The order of the low levels of BH₂⁵⁺ (isosceles triangle with apex angle 90°, R = 1 bohr)

Two electrons move in the continuum around fixed nuclei: B and H(2) are each a distance R from H(1), at an angle of 90°, where R = 1. In atomic units Ĥ = h₁ + h₂ + 1/r₁₂, with h = −∇²/2 − 5/r_B − 1/r_H(1) − 1/r_H(2). Energies omit the nuclear repulsion, 1/1 + 5/1 + 5/1.414 ≈ 9.536. The point group is Cs, with B at (0.32, 0, 0), H(1) at (−0.57, −0.45, 0) and H(2) at (−1.02, 0.45, 0). Levels are numbered 1¹A′, 2¹A′, … in each sector. How much of their order can be proved?

Bounds are rounded outwards (lower ones down, upper ones up). Gaps come from the printed numbers.

The states of h below −1.94 are counted by the eigenvalues above 1 of its Birman–Schwinger kernel. Expanding that in 1518 Sturmians, with a bound on the rest, shows that eigenvalue number 15 is at most 0.932, so there are only 14: 10×a′ + 4×a″. Gaussian orbitals |i⟩ approximate those, and 11×a′ + 4×a″ more allow for correlation. Bounds on their residuals prove h ≥ Σ eᵢ|i⟩⟨i| − 1.94(1 − P), where P projects on all 29. These are the main ones used below, with their radius about the centre of charge, their mean inverse distance from each kind of centre (which shows where they sit) and their e:

orbital | √⟨r²⟩ | ⟨1/r_B⟩ | ⟨1/r_H(1)⟩ | ⟨1/r_H(2)⟩ | e
1a′ | 0.465 | 4.99 | 1.01 | 0.71 | −14.216
2a′ | 0.921 | 1.28 | 1.69 | 1.17 | −5.673
3a′ | 1.03 | 1.28 | 0.96 | 0.82 | −4.738
1a″ | 1.03 | 1.31 | 0.88 | 0.68 | −4.614
4a′ | 1.3 | 1.32 | 0.65 | 0.52 | −4.253
5a′ | 1.5 | 0.87 | 0.84 | 1.27 | −3.123

Without repulsion a configuration has its bare energy, the sum of its e. A state with an electron outside P is only known to lie above −14.216 − 1.94 = −16.156, a ceiling on every bound from these orbitals. Bazley's projection restores part of the repulsion: by Cauchy–Schwarz, 1/r₁₂ is at least the operator that is (Q r₁₂ Q)⁻¹ on a set Q of configurations and 0 elsewhere, so that replacement lowers every level. Here Q holds all 841 products, and the true Ĥ in the same space gives upper bounds (11 s). Each gap is relative to the level's distance below the one-electron ion at −14.215.

level | leading configuration (uncertified) | its bare energy | lower | upper | gap
1¹A′ | (1a′)² 98% | −14.216 − 14.216 = −28.432 | −25.668 | −25.457 | 1.9%
1³A′ | 1a′ 2a′ 98% | −14.216 − 5.673 = −19.889 | −18.867 | −18.856 | 0.24%
2¹A′ | 1a′ 2a′ 96% | −14.216 − 5.673 = −19.889 | −18.740 | −18.702 | 0.85%
2³A′ | 1a′ 3a′ 97% | −14.216 − 4.738 = −18.954 | −17.872 | −17.860 | 0.33%
3¹A′ | 1a′ 3a′ 94% | −14.216 − 4.738 = −18.954 | −17.779 | −17.749 | 0.85%
1³A″ | 1a′ 1a″ 97% | −14.216 − 4.614 = −18.830 | −17.725 | −17.710 | 0.43%
1¹A″ | 1a′ 1a″ 95% | −14.216 − 4.614 = −18.830 | −17.624 | −17.589 | 1.0%
3³A′ | 1a′ 4a′ 97% | −14.216 − 4.253 = −18.469 | −17.470 | −17.458 | 0.37%
4¹A′ | 1a′ 4a′ 94% | −14.216 − 4.253 = −18.469 | −17.343 | −17.305 | 1.2%
4³A′ | 1a′ 5a′ 96% | −14.216 − 3.123 = −17.339 | −16.596 | −16.565 | 1.3%
5¹A′ | 1a′ 5a′ 94% | −14.216 − 3.123 = −17.339 | −16.539 | −16.486 | 2.3%

The same calculation puts every other level at −16.345 or above, so exactly 6·1 + 5·3 = 21 states lie lower, counting each level's spin and spatial degeneracy. The proved order is 1¹A′ < 1³A′ < 2¹A′ < 2³A′ < 3¹A′ < 1³A″ < 1¹A″ < 3³A′ < 4¹A′ < 4³A′ < 5¹A′.

Separate Temple–Lehmann bounds with correlated Gaussians, listed only where they beat Bazley's and at least halve the gap, narrow 1¹A′ to [−25.4664878, −25.4664481], 1³A′ to [−18.858342, −18.857563], 2¹A′ to [−18.7135, −18.7052] and 1³A″ to [−17.713549, −17.712714].

Where one configuration makes up at least half of both a triplet and a singlet of the same symmetry, the best of these enclosures test Hund's rule. The means are those of the pure configuration in each spin:

configuration | levels | ⟨r₁₂⟩ | ⟨1/r₁₂⟩ | singlet − triplet | lower level
1a′ 2a′ | 1³A′, 2¹A′ | 1.09, 1.05 | 1.08, 1.28 | [0.144063, 0.153142] | triplet
1a′ 3a′ | 2³A′, 3¹A′ | 1.04, 0.985 | 1.15, 1.33 | [0.081, 0.123] | triplet
1a′ 1a″ | 1³A″, 1¹A″ | 1.02, 0.960 | 1.18, 1.37 | [0.088714, 0.124549] | triplet
1a′ 4a′ | 3³A′, 4¹A′ | 1.13, 1.10 | 1.06, 1.28 | [0.115, 0.165] | triplet
1a′ 5a′ | 4³A′, 5¹A′ | 1.61, 1.59 | 0.786, 0.874 | [0.026, 0.110] | triplet